Eleven impenetrable particles of unequal masses

Point particles of masses 1, 3, 6, 6, 3, 1, 3, 3, 3, 3 and 3 keep that order in a hard box of length 1. H = −Σ(1/mᵢ)∂ᵢ², and ψ vanishes at every contact, so this is a billiard in an 11-simplex. Bound its ground energy E, in units of π².

Bounds are rounded outwards (lower ones down, upper ones up). Percentages come from the printed bounds.

Equal masses m are free fermions with E = 506/m, and adding mass lowers E, so 253/3 ≤ E ≤ 506.

Let s₀, …, s₁₁ be the gaps. Their product φ is positive, and its local energy Hφ/φ, whose minimum is a lower bound (Barta), is 2/(s₀s₁) + 2/(3s₁s₂) + 1/(3s₂s₃) + 1/(3s₃s₄) + 2/(3s₄s₅) + 2/(s₅s₆) + 2/(3s₆s₇) + 2/(3s₇s₈) + 2/(3s₈s₉) + 2/(3s₉s₁₀) + 2/(3s₁₀s₁₁). Apply AM–GM with the weights (8, 3, 3, 3, 4, 7, 3, 4, 4, 4, 5)/48. The resulting monomial is least at s = (8, 11, 6, 6, 7, 11, 10, 7, 8, 8, 9, 5)/96, so π²E ≥ 8×48³/(5⁵·6¹²·7²¹·8³²·9¹⁵·10¹⁰·11²²·12¹⁶·15⁵·18⁶)^(1/48), or E ≥ 123.1.

Dropping the kinetic energy of every (k + 1)-th particle turns it into a wall that may stand anywhere. A block between walls costs e/length², and by Hölder the blocks together cost at least (Σ∛e)³. Unequal blocks are triangles and tetrahedra, certified by finite elements. Their e and all cube roots are rounded down.

k | frozen particles | blocks' masses and e | cost
1 | 1, 3, 5, 7, 9, 11 | (3) 1/3; (6) 1/6; (1) 1; (3) 1/3; (3) 1/3 | (0.693 + 0.550 + 1 + 0.693 + 0.693)³ ≥ 47.79
1 | 2, 4, 6, 8, 10 | (1) 1; (6) 1/6; (3) 1/3; (3) 1/3; (3) 1/3; (3) 1/3 | (1 + 0.550 + 0.693 + 0.693 + 0.693 + 0.693)³ ≥ 80.73
2 | 1, 4, 7, 10 | (3, 6) 1.214; (3, 1) 3.111; (3, 3) 5/3; (3) 1/3 | (1.066 + 1.459 + 1.185 + 0.693)³ ≥ 85.35
2 | 2, 5, 8, 11 | (1) 1; (6, 6) 5/6; (1, 3) 3.111; (3, 3) 5/3 | (1 + 0.941 + 1.459 + 1.185)³ ≥ 96.38
2 | 3, 6, 9 | (1, 3) 3.111; (6, 3) 1.214; (3, 3) 5/3; (3, 3) 5/3 | (1.459 + 1.066 + 1.185 + 1.185)³ ≥ 117.2
3 | 1, 5, 9 | (3, 6, 6) 3.054; (1, 3, 3) 7.330; (3, 3) 5/3 | (1.450 + 1.942 + 1.185)³ ≥ 95.88
3 | 2, 6, 10 | (1) 1; (6, 6, 3) 3.054; (3, 3, 3) 14/3; (3) 1/3 | (1 + 1.450 + 1.671 + 0.693)³ ≥ 111.5
3 | 3, 7, 11 | (1, 3) 3.111; (6, 3, 1) 6.090; (3, 3, 3) 14/3 | (1.459 + 1.826 + 1.671)³ ≥ 121.7
3 | 4, 8 | (1, 3, 6) 6.090; (3, 1, 3) 7.028; (3, 3, 3) 14/3 | (1.826 + 1.915 + 1.671)³ ≥ 158.5

Each particle moves in k of its k + 1 rows, so E ≥ 47.79 + 80.73 ≥ 128.5, E ≥ (85.35 + 96.38 + 117.2)/2 ≥ 149.4 and E ≥ (95.88 + 111.5 + 121.7 + 158.5)/3 ≥ 162.5. From above, try Πsᵃ, with a power a for each gap.

gap | adjacent Σ1/m | a | Σ(1/m)/(2a − 1) | mean s
s₀ | 1 | 7/4 | 2/5 | 4.5/48 = 0.094
s₁ | 1 + 1/3 = 4/3 | 7/4 | 8/15 | 4.5/48 = 0.094
s₂ | 1/3 + 1/6 = 1/2 | 5/4 | 1/3 | 3.5/48 = 0.073
s₃ | 1/6 + 1/6 = 1/3 | 5/4 | 2/9 | 3.5/48 = 0.073
s₄ | 1/6 + 1/3 = 1/2 | 5/4 | 1/3 | 3.5/48 = 0.073
s₅ | 1/3 + 1 = 4/3 | 7/4 | 8/15 | 4.5/48 = 0.094
s₆ | 1 + 1/3 = 4/3 | 7/4 | 8/15 | 4.5/48 = 0.094
s₇ | 1/3 + 1/3 = 2/3 | 3/2 | 1/3 | 4/48 = 0.083
s₈ | 1/3 + 1/3 = 2/3 | 3/2 | 1/3 | 4/48 = 0.083
s₉ | 1/3 + 1/3 = 2/3 | 3/2 | 1/3 | 4/48 = 0.083
s₁₀ | 1/3 + 1/3 = 2/3 | 3/2 | 1/3 | 4/48 = 0.083
s₁₁ | 1/3 | 5/4 | 2/9 | 3.5/48 = 0.073

With Σ(2a + 1) = 48 and the fourth column's sum, Dirichlet's integral gives π²E ≤ 47×46×(40/9)/4. A polynomial factor improves on it:

degree | terms | E ≤ | excess over 162.5 | time
0 | 1 | 243.4 | 50% | 10 ms
1 | 12 | 238.9 | 47% | 10 ms
2 | 78 | 221.6 | 36% | 20 ms
3 | 364 | 216.4 | 33% | 0.3 s

So 162.5 ≤ E ≤ 216.4, where the lower bound is that of k = 3. The last trial state has the mean gaps (0.092, 0.100, 0.074, 0.066, 0.074, 0.102, 0.102, 0.082, 0.081, 0.081, 0.081, 0.065).